Temple's bound as a function of the coupling for a quartic potential in two dimensions

(a) A particle in two dimensions has H = −∇² + V with V = 4r² + gP and P = r⁴ − 4r² (ħ²/2m = 1). E₀ is its lowest energy. Enclose E₀ by explicit functions of a small g ≥ 0.
(b) E₀ is its lowest energy with angular momentum ℓ = 1. The rest is as in (a).
(c) E₀ is its lowest energy with angular momentum ℓ = 3. The rest is as in (a).

Bounds are rounded outwards (lower ones down, upper ones up). Percentage gaps come from the rounded numbers as printed.

(a) The ground state has no node, so work among radial states. Here ∇²ψ = ψ″ + ψ′/r, with weight r.

At g = 0, φ = e^(−r²) has energy 4 and the next level is 12. As
  P + 4 = r⁴ − 4r² + 4 = (r² − 2)² ≥ 0
the next level stays at or above 12 − 4g. Averaging over the normalized φ², ⟨rⁿ⁺²⟩/⟨rⁿ⟩ = (n + 2)/4, so ⟨r²⟩ = 1/2, ⟨r⁴⟩ = 1/2, ⟨r⁶⟩ = 3/4, ⟨r⁸⟩ = 3/2, ⟨r¹⁰⟩ = 15/4, ⟨r¹²⟩ = 45/4, ⟨r¹⁴⟩ = 315/8 and ⟨r¹⁶⟩ = 315/2. Then
  ⟨P⟩ = ⟨r⁴ − 4r²⟩ = 1/2 − 2 = −3/2
  ⟨P²⟩ = ⟨r⁸ − 8r⁶ + 16r⁴⟩ = 3/2 − 6 + 8 = 7/2
so for g < 16/5, Temple's inequality puts E₀ between η = 4 − 3g/2 and η − (5/4)g²/(8 − 5g/2).

The state ψ = (1 + gh)φ with h = −r⁴/16 + 3r²/8 − 5/32 has ⟨h⟩ = 0 and cancels the first order, leaving (H − η)ψ = g²Rφ with R = (P + 3/2)h = −r⁸/16 + 5r⁶/8 − 7r⁴/4 + 19r²/16 − 15/64. Here
  ⟨h²⟩ = ⟨r⁸/256 − 3r⁶/64 + 41r⁴/256 − 15r²/128 + 25/1024⟩ = 3/512 − 9/256 + 41/512 − 15/256 + 25/1024 = 17/1024
  ⟨R⟩ = ⟨−r⁸/16 + 5r⁶/8 − 7r⁴/4 + 19r²/16 − 15/64⟩ = −3/32 + 15/32 − 7/8 + 19/32 − 15/64 = −9/64
  ⟨hR⟩ = ⟨r¹²/256 − r¹⁰/16 + 181r⁸/512 − 53r⁶/64 + 751r⁴/1024 − 35r²/128 + 75/2048⟩ = 45/1024 − 15/64 + 543/1024 − 159/256 + 751/2048 − 35/256 + 75/2048 = −15/1024
  ⟨R²⟩ = ⟨r¹⁶/256 − 5r¹⁴/64 + 39r¹²/64 − 299r¹⁰/128 + 2343r⁸/512 − 1139r⁶/256 + 571r⁴/256 − 285r²/512 + 225/4096⟩ = 315/512 − 1575/512 + 1755/256 − 4485/512 + 7029/1024 − 3417/1024 + 571/512 − 285/1024 + 225/4096 = 221/4096
So the squared norm is N = 1 + 17g²/1024, and the form of H − η is q = −9g²/64 − 15g³/1024. With Δ = 8 − 5g/2, Temple's inequality reads (Δq − g⁴⟨R²⟩)/(ΔN − q) ≤ E₀ − η ≤ q/N while ΔN > q, that is
  (−9g²/8 + 15g³/64 − 71g⁴/4096)/(8 − 5g/2 + 35g²/128 − 55g³/2048) ≤ E₀ − η ≤ (−9g²/64 − 15g³/1024)/(1 + 17g²/1024)
Both sides start with the second-order term −9g²/64.

At three couplings, the last bounds on E₀ and their gap as a share of the second-order term are
g | lower | upper | numerical (uncertified) | size of that term | gap
1/3 | 3.483805 | 3.483863 | 3.483830 | 0.0156 | 0.37%
1 | 2.3420 | 2.3473 | 2.3448 | 0.141 | 3.8%
2 | 0.251 | 0.363 | 0.330 | 0.563 | 20%

(b) Writing ψ = re^(iθ)f(r) makes f a radial function in 4 dimensions, with ∇²f = f″ + 3f′/r and weight r³.

At g = 0, φ = e^(−r²) has energy 8 and the next level is 16. As
  P + 4 = r⁴ − 4r² + 4 = (r² − 2)² ≥ 0
the next level stays at or above 16 − 4g. Averaging over the normalized φ², ⟨rⁿ⁺²⟩/⟨rⁿ⟩ = (n + 4)/4, so ⟨r²⟩ = 1, ⟨r⁴⟩ = 3/2, ⟨r⁶⟩ = 3, ⟨r⁸⟩ = 15/2, ⟨r¹⁰⟩ = 45/2, ⟨r¹²⟩ = 315/4, ⟨r¹⁴⟩ = 315 and ⟨r¹⁶⟩ = 2835/2. Then
  ⟨P⟩ = ⟨r⁴ − 4r²⟩ = 3/2 − 4 = −5/2
  ⟨P²⟩ = ⟨r⁸ − 8r⁶ + 16r⁴⟩ = 15/2 − 24 + 24 = 15/2
so for g < 16/3, Temple's inequality puts E₀ between η = 8 − 5g/2 and η − (5/4)g²/(8 − 3g/2).

The state f = (1 + gh)φ with h = −r⁴/16 + 5r²/16 − 7/32 has ⟨h⟩ = 0 and cancels the first order, leaving (H − η)f = g²Rφ with R = (P + 5/2)h = −r⁸/16 + 9r⁶/16 − 13r⁴/8 + 53r²/32 − 35/64. Here
  ⟨h²⟩ = ⟨r⁸/256 − 5r⁶/128 + r⁴/8 − 35r²/256 + 49/1024⟩ = 15/512 − 15/128 + 3/16 − 35/256 + 49/1024 = 11/1024
  ⟨R⟩ = ⟨−r⁸/16 + 9r⁶/16 − 13r⁴/8 + 53r²/32 − 35/64⟩ = −15/32 + 27/16 − 39/16 + 53/32 − 35/64 = −7/64
  ⟨hR⟩ = ⟨r¹²/256 − 7r¹⁰/128 + 149r⁸/512 − 47r⁶/64 + 929r⁴/1024 − 273r²/512 + 245/2048⟩ = 315/1024 − 315/256 + 2235/1024 − 141/64 + 2787/2048 − 273/512 + 245/2048 = 1/256
  ⟨R²⟩ = ⟨r¹⁶/256 − 9r¹⁴/128 + 133r¹²/256 − 521r¹⁰/256 + 2341r⁸/512 − 3071r⁶/512 + 4629r⁴/1024 − 1855r²/1024 + 1225/4096⟩ = 2835/512 − 2835/128 + 41895/1024 − 23445/512 + 35115/1024 − 9213/512 + 13887/2048 − 1855/1024 + 1225/4096 = 315/4096
So the squared norm is N = 1 + 11g²/1024, and the form of H − η is q = g³/256 − 7g²/64. With Δ = 8 − 3g/2, Temple's inequality reads (Δq − g⁴⟨R²⟩)/(ΔN − q) ≤ E₀ − η ≤ q/N while ΔN > q, that is
  (−7g²/8 + 25g³/128 − 339g⁴/4096)/(8 − 3g/2 + 25g²/128 − 41g³/2048) ≤ E₀ − η ≤ (g³/256 − 7g²/64)/(1 + 11g²/1024)
Both sides start with the second-order term −7g²/64.

At three couplings, the last bounds on E₀ and their gap as a share of the second-order term are
g | lower | upper | numerical (uncertified) | size of that term | gap
1/2 | 6.72265 | 6.72322 | 6.72311 | 0.0273 | 2.1%
3/2 | 3.967 | 4.023 | 4.016 | 0.246 | 23%
3 | −1.48 | −0.30 | −0.37 | 0.984 | 120%

(c) Writing ψ = r³e^(3iθ)f(r) makes f a radial function in 8 dimensions, with ∇²f = f″ + 7f′/r and weight r⁷.

At g = 0, φ = e^(−r²) has energy 16 and the next level is 24. As
  P + 4 = r⁴ − 4r² + 4 = (r² − 2)² ≥ 0
the next level stays at or above 24 − 4g. Averaging over the normalized φ², ⟨rⁿ⁺²⟩/⟨rⁿ⟩ = (n + 8)/4, so ⟨r²⟩ = 2, ⟨r⁴⟩ = 5, ⟨r⁶⟩ = 15, ⟨r⁸⟩ = 105/2, ⟨r¹⁰⟩ = 210, ⟨r¹²⟩ = 945, ⟨r¹⁴⟩ = 4725 and ⟨r¹⁶⟩ = 51975/2. Then
  ⟨P⟩ = ⟨r⁴ − 4r²⟩ = 5 − 8 = −3
  ⟨P²⟩ = ⟨r⁸ − 8r⁶ + 16r⁴⟩ = 105/2 − 120 + 80 = 25/2
so for g < 8, Temple's inequality puts E₀ between η = 16 − 3g and η − (7/2)g²/(8 − g).

The state f = (1 + gh)φ with h = −r⁴/16 + 3r²/16 − 1/16 has ⟨h⟩ = 0 and cancels the first order, leaving (H − η)f = g²Rφ with R = (P + 3)h = −r⁸/16 + 7r⁶/16 − r⁴ + 13r²/16 − 3/16. Here
  ⟨h²⟩ = ⟨r⁸/256 − 3r⁶/128 + 11r⁴/256 − 3r²/128 + 1/256⟩ = 105/512 − 45/128 + 55/256 − 3/64 + 1/256 = 13/512
  ⟨R⟩ = ⟨−r⁸/16 + 7r⁶/16 − r⁴ + 13r²/16 − 3/16⟩ = −105/32 + 105/16 − 5 + 13/8 − 3/16 = −9/32
  ⟨hR⟩ = ⟨r¹²/256 − 5r¹⁰/128 + 19r⁸/128 − 17r⁶/64 + 29r⁴/128 − 11r²/128 + 3/256⟩ = 945/256 − 525/64 + 1995/256 − 255/64 + 145/128 − 11/64 + 3/256 = 69/256
  ⟨R²⟩ = ⟨r¹⁶/256 − 7r¹⁴/128 + 81r¹²/256 − 125r¹⁰/128 + 111r⁸/64 − 229r⁶/128 + 265r⁴/256 − 39r²/128 + 9/256⟩ = 51975/512 − 33075/128 + 76545/256 − 13125/64 + 11655/128 − 3435/128 + 1325/256 − 39/64 + 9/256 = 3001/512
So the squared norm is N = 1 + 13g²/512, and the form of H − η is q = 69g³/256 − 9g²/32. With Δ = 8 − g, Temple's inequality reads (Δq − g⁴⟨R²⟩)/(ΔN − q) ≤ E₀ − η ≤ q/N while ΔN > q, that is
  (−9g²/4 + 39g³/16 − 3139g⁴/512)/(8 − g + 31g²/64 − 151g³/512) ≤ E₀ − η ≤ (69g³/256 − 9g²/32)/(1 + 13g²/512)
Both sides start with the second-order term −9g²/32.

At three couplings, the last bounds on E₀ and their gap as a share of the second-order term are
g | lower | upper | numerical (uncertified) | size of that term | gap
1/8 | 15.620953 | 15.621134 | 15.621060 | 0.00439 | 4.1%
1/3 | 14.9694 | 14.9788 | 14.9758 | 0.0313 | 30%
1/2 | 14.415 | 14.464 | 14.451 | 0.0703 | 70%